A sum of squares for a multi-spin Ising model in a transverse field on an infinite chain with third-neighbour bonds

Each site has a spin ½ with Pauli matrices X, Y, Z, and a string is a product of these. H is the sum of h over all shifts of the site numbers. Enclose the ground-state energy per site, e₀, for
  (a) h = Z₁Z₂Z₃Z₄ + Z₁Z₂Z₄Z₅ − 2X₁
  (b) h = −3Z₁Z₂Z₃Z₄ − Z₁Z₂Z₄Z₅ − 4X₁
  (c) h = −Z₁Z₂Z₃Z₄ − Z₁Z₂Z₄Z₅ − 3X₁

Bounds are rounded outwards (lower ones down, upper ones up). Unless stated otherwise, percentages come from the rounded numbers as printed.

(a) Giving each term its own lowest eigenvalue, e₀ ≥ −4. The aim is to write the energy as a constant plus squares A†A, whose means cannot be negative. H is unchanged by shifts. Average the ground state over them, and write ≃ between operators that then have equal means. In A†A, two strings with real coefficients leave a cross term only if they commute, and a relative factor i reverses that. Take
  A₁ = 3X₁ − 3X₃ + iZ₂Y₃Z₄Z₅ + 2iZ₂Y₃Z₅Z₆ + iY₃Z₄Z₅Z₆
    A₁†A₁ = 24 − 18X₁X₃ + 6Z₂Z₃Z₄Z₅ + 12Z₂Z₃Z₅Z₆ + 6Z₃Z₄Z₅Z₆ + 4Z₄Z₆ + 2Z₂Z₆ + 4Z₂Z₄ ≃ 24 − 18X₁X₃ + 12Z₁Z₂Z₃Z₄ + 12Z₁Z₂Z₄Z₅ + 8Z₁Z₃ + 2Z₁Z₅
  A₂ = 6 + Z₁Z₂Z₃Z₄ + 2Z₁Z₂Z₄Z₅ + Z₂Z₃Z₄Z₅ − 3X₂ − 3X₄ − Z₂Z₄
    A₂² = 61 + 12Z₁Z₂Z₃Z₄ + 24Z₁Z₂Z₄Z₅ + 12Z₂Z₃Z₄Z₅ − 36X₂ − 36X₄ − 12Z₂Z₄ + 2Z₃Z₅ − 2Z₁Z₅ + 2Z₁Z₃ + 18X₂X₄ ≃ 61 + 24Z₁Z₂Z₃Z₄ + 24Z₁Z₂Z₄Z₅ − 72X₁ − 8Z₁Z₃ − 2Z₁Z₅ + 18X₁X₃
Let W = A₁†A₁ + A₂², and compare it with the energy term by term:
operator | coefficient in W | in 36h
Z₁Z₂Z₃Z₄ | 12 + 24 = 36 | 36
Z₁Z₂Z₄Z₅ | 12 + 24 = 36 | 36
X₁ | −72 | −72
X₁X₃ | −18 + 18 = 0 | 0
Z₁Z₃ | 8 − 8 = 0 | 0
Z₁Z₅ | 2 − 2 = 0 | 0
1 | 24 + 61 = 85 | 0
So 36h ≃ W − 85. As ⟨W⟩ ≥ 0, e₀ ≥ −85/36 ≥ −2.3612.

For an upper bound, take the state with X₁ = X₂ = 1, repeated every two sites. Only products of the fixed strings have nonzero means, so ⟨Z₁Z₂Z₃Z₄⟩ = ⟨Z₁Z₂Z₄Z₅⟩ = ⟨Z₂Z₃Z₄Z₅⟩ = ⟨Z₂Z₃Z₅Z₆⟩ = 0. The terms of h and of its shift by 1 give e₀ ≤ [−2 − 2]/2 = −2.

Hence −2.3612 ≤ e₀ ≤ −2, a gap of 18% of the trial energy's depth below the spectrum's mean (at 0). A ring of 12 sites gives −2.138 (uncertified). Of the unrounded lower bound's slack in that ring, in shares rounded to add up, the squares in turn hold 59%, 41%.

(b) Term by term, e₀ ≥ −8. Average as before. Take
  A₁ = 6 − Z₁Z₂Z₃Z₄ − Z₁Z₂Z₄Z₅ − 2Z₂Z₃Z₄Z₅ − 3X₂ − 2X₄ − Z₂Z₄
    A₁² = 56 − 12Z₁Z₂Z₃Z₄ − 12Z₁Z₂Z₄Z₅ − 24Z₂Z₃Z₄Z₅ − 36X₂ − 24X₄ − 12Z₂Z₄ + 6Z₃Z₅ + 6Z₁Z₅ + 6Z₁Z₃ + 12X₂X₄ ≃ 56 − 36Z₁Z₂Z₃Z₄ − 12Z₁Z₂Z₄Z₅ − 60X₁ + 6Z₁Z₅ + 12X₁X₃
  A₂ = 4X₁ − 6X₃ − iZ₂Y₃Z₅Z₆ − 3iY₃Z₄Z₅Z₆
    A₂†A₂ = 62 − 48X₁X₃ − 12Z₂Z₃Z₅Z₆ − 36Z₃Z₄Z₅Z₆ + 6Z₂Z₄ ≃ 62 − 48X₁X₃ − 12Z₁Z₂Z₄Z₅ − 36Z₁Z₂Z₃Z₄ + 6Z₁Z₃
Let W = 4A₁² + A₂†A₂:
operator | in W | in 60h
Z₁Z₂Z₃Z₄ | 4·(−36) − 36 = −180 | −180
Z₁Z₂Z₄Z₅ | 4·(−12) − 12 = −60 | −60
X₁ | 4·(−60) = −240 | −240
Z₁Z₅ | 4·6 = 24 | 0
X₁X₃ | 4·12 − 48 = 0 | 0
Z₁Z₃ | 6 | 0
1 | 4·56 + 62 = 286 | 0
So 60h ≃ W − 286 − 24Z₁Z₅ − 6Z₁Z₃. As ⟨W⟩ ≥ 0 and no string's mean exceeds 1 in size, e₀ ≥ (−286 − 24 − 6)/60 = −79/15 ≥ −5.2667.

For an upper bound, take these blocks side by side (unnormalized, with Z = 1 on ↑), repeated every two sites:
  |↑⟩ + 7|↓⟩ on site 1, with ⟨X₁⟩ = 7/25, ⟨Z₁⟩ = −24/25
  7|↑⟩ + |↓⟩ on site 2, with ⟨X₂⟩ = 7/25, ⟨Z₂⟩ = 24/25
A term's mean is the product of its parts' means in the blocks. The terms of h and of its shift by 1 give e₀ ≤ [−3·(−24/25)·(24/25)·(−24/25)·(24/25) − (−24/25)·(24/25)·(24/25)·(−24/25) − 4·(7/25) − 3·(24/25)·(−24/25)·(24/25)·(−24/25) − (24/25)·(−24/25)·(−24/25)·(24/25) − 4·(7/25)]/2 ≤ −4.5173.

Hence −5.2667 ≤ e₀ ≤ −4.5173, a gap of 17% of the trial energy's depth below the spectrum's mean (at 0). A ring of 12 sites gives −4.603. The squares hold 37%, 45%, and the leftover terms 18%.

(c) Term by term, e₀ ≥ −5. Average as before. Take
  A₁ = 4X₁ − 4X₃ − 2iZ₂Y₃Z₅Z₆ − iY₃Z₄Z₅Z₆
    A₁†A₁ = 37 − 32X₁X₃ − 16Z₂Z₃Z₅Z₆ − 8Z₃Z₄Z₅Z₆ + 4Z₂Z₄ ≃ 37 − 32X₁X₃ − 16Z₁Z₂Z₄Z₅ − 8Z₁Z₂Z₃Z₄ + 4Z₁Z₃
  A₂ = 4 − Z₁Z₂Z₄Z₅ − 4X₁ − Z₁Z₃ − Z₁Z₅
    A₂² = 35 − 8Z₁Z₂Z₄Z₅ − 32X₁ − 8Z₁Z₃ − 8Z₁Z₅ + 2Z₂Z₃Z₄Z₅ + 2Z₂Z₄ + 2Z₃Z₅ ≃ 35 − 8Z₁Z₂Z₄Z₅ − 32X₁ − 4Z₁Z₃ − 8Z₁Z₅ + 2Z₁Z₂Z₃Z₄
  A₃ = 2 − 9Z₁Z₂Z₄Z₅ + 2Z₁Z₃ + Z₁Z₅ + Z₃Z₅ + 4iZ₁Y₂Z₄Z₅ + 4iZ₁Z₂Y₄Z₅
    A₃†A₃ = 123 − 36Z₁Z₂Z₄Z₅ + 10Z₁Z₃ + 8Z₁Z₅ + 8Z₃Z₅ − 36Z₂Z₃Z₄Z₅ − 18Z₂Z₄ − 18Z₁Z₂Z₃Z₄ − 72X₂ − 72X₄ + 32X₂X₄ ≃ 123 − 36Z₁Z₂Z₄Z₅ + 8Z₁Z₅ − 54Z₁Z₂Z₃Z₄ − 144X₁ + 32X₁X₃
Let W = A₁†A₁ + A₂² + A₃†A₃:
operator | in W | in 60h
Z₁Z₂Z₃Z₄ | −8 + 2 − 54 = −60 | −60
Z₁Z₂Z₄Z₅ | −16 − 8 − 36 = −60 | −60
X₁ | −32 − 144 = −176 | −180
X₁X₃ | −32 + 32 = 0 | 0
Z₁Z₃ | 4 − 4 = 0 | 0
Z₁Z₅ | −8 + 8 = 0 | 0
1 | 37 + 35 + 123 = 195 | 0
So 60h ≃ W − 195 − 4X₁. Thus e₀ ≥ (−195 − 4)/60 = −199/60 ≥ −3.3167.

For an upper bound, take the state with X₁ = X₂ = 1, repeated every two sites. Then ⟨Z₁Z₂Z₃Z₄⟩ = ⟨Z₁Z₂Z₄Z₅⟩ = ⟨Z₂Z₃Z₄Z₅⟩ = ⟨Z₂Z₃Z₅Z₆⟩ = 0. The terms of h and of its shift by 1 give e₀ ≤ [−3 − 3]/2 = −3.

Hence −3.3167 ≤ e₀ ≤ −3, a gap of 11% of the trial energy's depth below the spectrum's mean (at 0). A ring of 12 sites gives −3.094. The squares hold 33%, 23%, 43%, and the leftover terms 1%.